The third gap of the optical superlattice cos 4x − 1.5 cos 6x − 1.5 cos 8x

An atom on the infinite line has H = −d²/dx² + V with V = cos 4x − 1.5 cos 6x − 1.5 cos 8x, of period π, in recoil units. Bound the gap between bands 3 and 4.

Bounds are rounded outwards (lower ones down, upper ones up). Percentages, and bounds on the gap for this V, come from the printed numbers.

V is even, so by Floquet theory gap n lies between the levels aₙ and bₙ that grow out of cos nx and sin nx. Here they are a₃ and b₃, of antiperiod π. Subdividing the period proves V ≥ v = −2.85, against −4 from the amplitudes alone.

a₃ is the second level among cos x, cos 3x, cos 5x, …, where
V cos x = 0.5 cos 3x − 0.25 cos 5x − 1.5 cos 7x − 0.75 cos 9x
V cos 3x = 0.5 cos x − 0.75 cos 3x − 0.75 cos 5x + 0.5 cos 7x − 0.75 cos 9x − 0.75 cos 11x
V cos 5x = −0.25 cos x − 0.75 cos 3x + 0.5 cos 9x − 0.75 cos 11x − 0.75 cos 13x
Twice the mean of f(H − E)g, for f and g up to cos 5x, is the matrix

  [1 − E, 0.5, −0.25]
  [0.5, 8.25 − E, −0.75]
  [−0.25, −0.75, 25 − E]

At E = 8.25 its pivots in Gaussian elimination (exact in sign) are −7.25, 0.0345 and −0.313. As two are negative, min–max gives a₃ < 8.25. On the omitted waves H − E ≥ q² + v − E, where q ≥ 7 is the wave number. So the Schur complement is at least the matrix minus Σ uuᵀ/(q² + v − E), with u each wave's column of couplings. For the lower bound take E = 8.231:

omitted | u | denominator
cos 7x | (−1.5, 0.5, 0) | 49 − 2.85 − 8.231 = 37.919
cos 9x | (−0.75, −0.75, 0.5) | 81 − 2.85 − 8.231 = 69.919
cos 11x | (0, −0.75, −0.75) | 121 − 2.85 − 8.231 = 109.919
cos 13x | (0, 0, −0.75) | 169 − 2.85 − 8.231 = 157.919

The entries that change are
(1, 1): −7.231 − 2.25/37.919 − 0.5625/69.919 ≈ −7.2983820
(1, 2): 0.5 + 0.75/37.919 − 0.5625/69.919 ≈ 0.5117340
(1, 3): −0.25 + 0.375/69.919 ≈ −0.2446367
(2, 2): 0.019 − 0.25/37.919 − 0.5625/69.919 − 0.5625/109.919 ≈ −0.0007554
(2, 3): −0.75 + 0.375/69.919 − 0.5625/109.919 ≈ −0.7497541
(3, 3): 16.769 − 0.25/69.919 − 0.5625/109.919 − 0.5625/157.919 ≈ 16.7567451

The pivots become −7.30, 0.0351 and 0.0207. As only one is negative, a₃ ≥ 8.231.

b₃ is the second level among sin x, sin 3x, sin 5x, …, where
V sin x = −0.5 sin 3x + 1.25 sin 5x − 0.75 sin 9x
V sin 3x = −0.5 sin x + 0.75 sin 3x + 0.75 sin 5x + 0.5 sin 7x − 0.75 sin 9x − 0.75 sin 11x
V sin 5x = 1.25 sin x + 0.75 sin 3x + 0.5 sin 9x − 0.75 sin 11x − 0.75 sin 13x
Up to sin 5x the matrix is

  [1 − E, −0.5, 1.25]
  [−0.5, 9.75 − E, 0.75]
  [1.25, 0.75, 25 − E]

At E = 9.749 its pivots are −8.75, 0.0296 and −0.139. As two are negative, b₃ < 9.749. For the lower bound take E = 9.729:

omitted | u | denominator
sin 7x | (0, 0.5, 0) | 49 − 2.85 − 9.729 = 36.421
sin 9x | (−0.75, −0.75, 0.5) | 81 − 2.85 − 9.729 = 68.421
sin 11x | (0, −0.75, −0.75) | 121 − 2.85 − 9.729 = 108.421
sin 13x | (0, 0, −0.75) | 169 − 2.85 − 9.729 = 156.421

The entries that change are
(1, 1): −8.729 − 0.5625/68.421 ≈ −8.737221
(1, 2): −0.5 − 0.5625/68.421 ≈ −0.508221
(1, 3): 1.25 + 0.375/68.421 ≈ 1.255481
(2, 2): 0.021 − 0.25/36.421 − 0.5625/68.421 − 0.5625/108.421 ≈ 0.000727
(2, 3): 0.75 + 0.375/68.421 − 0.5625/108.421 ≈ 0.750293
(3, 3): 15.271 − 0.25/68.421 − 0.5625/108.421 − 0.5625/156.421 ≈ 15.258562

The pivots become −8.74, 0.0303 and 0.295. As only one is negative, b₃ ≥ 9.729.

So 1.479 ≤ b₃ − a₃ ≤ 1.518. With other numbers of waves in each sector:

waves | a₃ | b₃ | uncertainty/gap | time
2 | [8.223, 8.285] | [9.722, 9.779] | 7.9% | 2 ms
3 | [8.231, 8.250] | [9.729, 9.749] | 2.6% | 2 ms
4 | [8.231, 8.246] | [9.729, 9.743] | 1.9% | 2 ms
5 | [8.2316, 8.2373] | [9.7302, 9.7351] | 0.71% | 2 ms
6 | [8.2317454, 8.2317492] | [9.730404, 9.730420] | 0.0013% | 2 ms
7 | [8.23174551, 8.23174626] | [9.73040463, 9.73040541] | 0.00010% | 2 ms

The gap therefore lies in [1.49865837, 1.49865990]. Against b₃ ≈ 9.730405, the upper bound from three waves, 9.748735, is 0.018330 too high and the lower one, 9.729575, is 0.000830 too low. Using the smallest denominator throughout would leave it 0.016836 too low. Aronszajn's projection of V − v on the same waves leaves it 0.000638 too low.

Perturbatively, a₃ − b₃ is about twice the amplitude for scattering from wave number −3 to 3. Keeping only forward steps:
−3 → 3: −0.75
Twice that is about −1.50, which is 1.00 times the true value.

Changing one amplitude:

amplitude of cos 8x | a₃ − b₃
1.5 | [−1.49, −1.48]
0 | [−1.50, −1.49]
−0.75 | [−1.50, −1.49]
−1.5 | [−1.50, −1.49]
−3 | [−1.51, −1.50]
−4.5 | [−1.51, −1.50]